Building a superpotential for the Lennard-Jones (8,4) potential, one function at a time

In the continuum in three dimensions, H = −∇² + V(r) (ħ = 1, mass ½), with V(r) = 150(1/r⁸ − 2/r⁴). Bound the lowest level E with ℓ = 0 and with ℓ = 1 by factorizing H. Errors are relative to the binding energy.

Bounds are rounded outwards (lower ones down, upper ones up). Errors come from the printed numbers, unless stated otherwise.

For ℓ = 0 and any φ(r), let A = d/dr − 1/r + φ. On reduced radial functions H = A†A + L, where L = V + φ′ + 2φ/r − φ², so E ≥ inf L (Barta), as A†A ≥ 0. If the solution of Au = 0 has a finite norm and energy, it gives the upper bound ⟨L⟩. Maximizing inf L is a convex problem. Of 30 candidate terms, each step adds the one that does best and can be rounded and proved in interval arithmetic, with near ties going to the shorter formula. A few of the others, picked by rank, are compared with it, using unrounded and uncertified optima. The tables give each step's bounds, L at a few radii, and the time to round and prove the lower bound. Errors are measured from the middle of the node count's interval.

1. Alone, r e^(−4r²) leaves an error of 36%. Using e^(−5r) instead would make it 1.1 times as large, and using r/√(25 + r²) instead would make it 1.1 times as large. With φ = −139r e^(−4r²), L = 150/r⁸ − 300/r⁴ − 417e^(−4r²) + 1112r²e^(−4r²) − 19321r²e^(−8r²) ≥ −144, tightest at r ≈ 0.99.
2. Adding r e^(−0.04r²) removes 94% of the error. That gain would be 99% as large with r e^(−0.2r), 95% with e^(−0.2r) and 85% with 1/r³. With φ = −341r e^(−4r²) + 4.92r e^(−0.04r²), L = 150/r⁸ − 300/r⁴ + 14.76e^(−0.04r²) − 0.3936r²e^(−0.04r²) − 24.2064r²e^(−0.08r²) − 1023e^(−4r²) + 2728r²e^(−4r²) + 3355.44r²e^(−4.04r²) − 116281r²e^(−8r²) ≥ −108.2, tightest at r ≈ 0.90 and 1.1.

A validated node count gives −105.87 < E < −105.86.
step | lower | error | upper | error | L(0.8) | L(0.96) | L(1) | L(1.1) | L(1.2) | time
1 | −144 | 36% | u ∉ L² | – | 111 | −141 | −144 | −129 | −106 | 10 ms
2 | −108.2 | 2.2% | u ∉ L² | – | −66.0 | −107.4 | −107.3 | −108.1 | −105.6 | 20 ms

At step 2 the dual optimum (uncertified), the lowest-energy distribution that these terms can't rule out, puts probabilities 0.1700, 0.7961 and 0.0339 at r ≈ 0.8977, 1.097 and 3.550. Its ⟨r⟩ ≈ 1.15 and ⟨V⟩ ≈ −126 compare with the true 1.09 and −126.

For ℓ = 1, L = V + φ′ + 4φ/r − φ².

1. Alone, r/√(25 + r²) leaves an error of 38%. Using r/(25 + r²) instead would make it about the same, and using r e^(−0.04r²) instead would make it about the same. With φ = 11r/√(25 + r²), L = 150/r⁸ − 300/r⁴ + 55/√(25 + r²) − 121r²/(25 + r²) − 11r²/(25 + r²)^(3/2) ≥ −144, tightest at r ≈ 1.0.
2. Adding r e^(−4r²) removes 33% of the error. That gain would be 57% as large with e^(−5r). With φ = 11r/√(25 + r²) − 173r e^(−4r²), L = 150/r⁸ − 300/r⁴ + 55/√(25 + r²) − 121r²/(25 + r²) − 11r²/(25 + r²)^(3/2) − 865e^(−4r²) + 1384r²e^(−4r²) + 3806r²e^(−4r²)/√(25 + r²) − 29929r²e^(−8r²) ≥ −131, tightest at r ≈ 0.99.
3. Adding r/√(4 + r²) removes 92% of the error. That gain would be about as large with r e^(−0.2r). With φ = −5r/√(25 + r²) − 339r e^(−4r²) + 15r/√(4 + r²), φ′ = −125/(25 + r²)^(3/2) + 339(8r² − 1)e^(−4r²) + 60/(4 + r²)^(3/2) and L ≥ −106.4, tightest at r ≈ 1.1.

A validated node count gives −104.12 < E < −104.11.
step | lower | error | upper | error | L(0.8) | L(0.97) | L(1) | L(1.1) | L(1.2) | time
1 | −144 | 38% | ∞ | – | 169 | −141 | −144 | −130 | −106 | 10 ms
2 | −131 | 26% | ∞ | – | 94 | −130 | −131 | −119 | −99 | 20 ms
3 | −106.4 | 2.2% | ∞ | – | −68.2 | −104.2 | −104.3 | −106.2 | −104.9 | 60 ms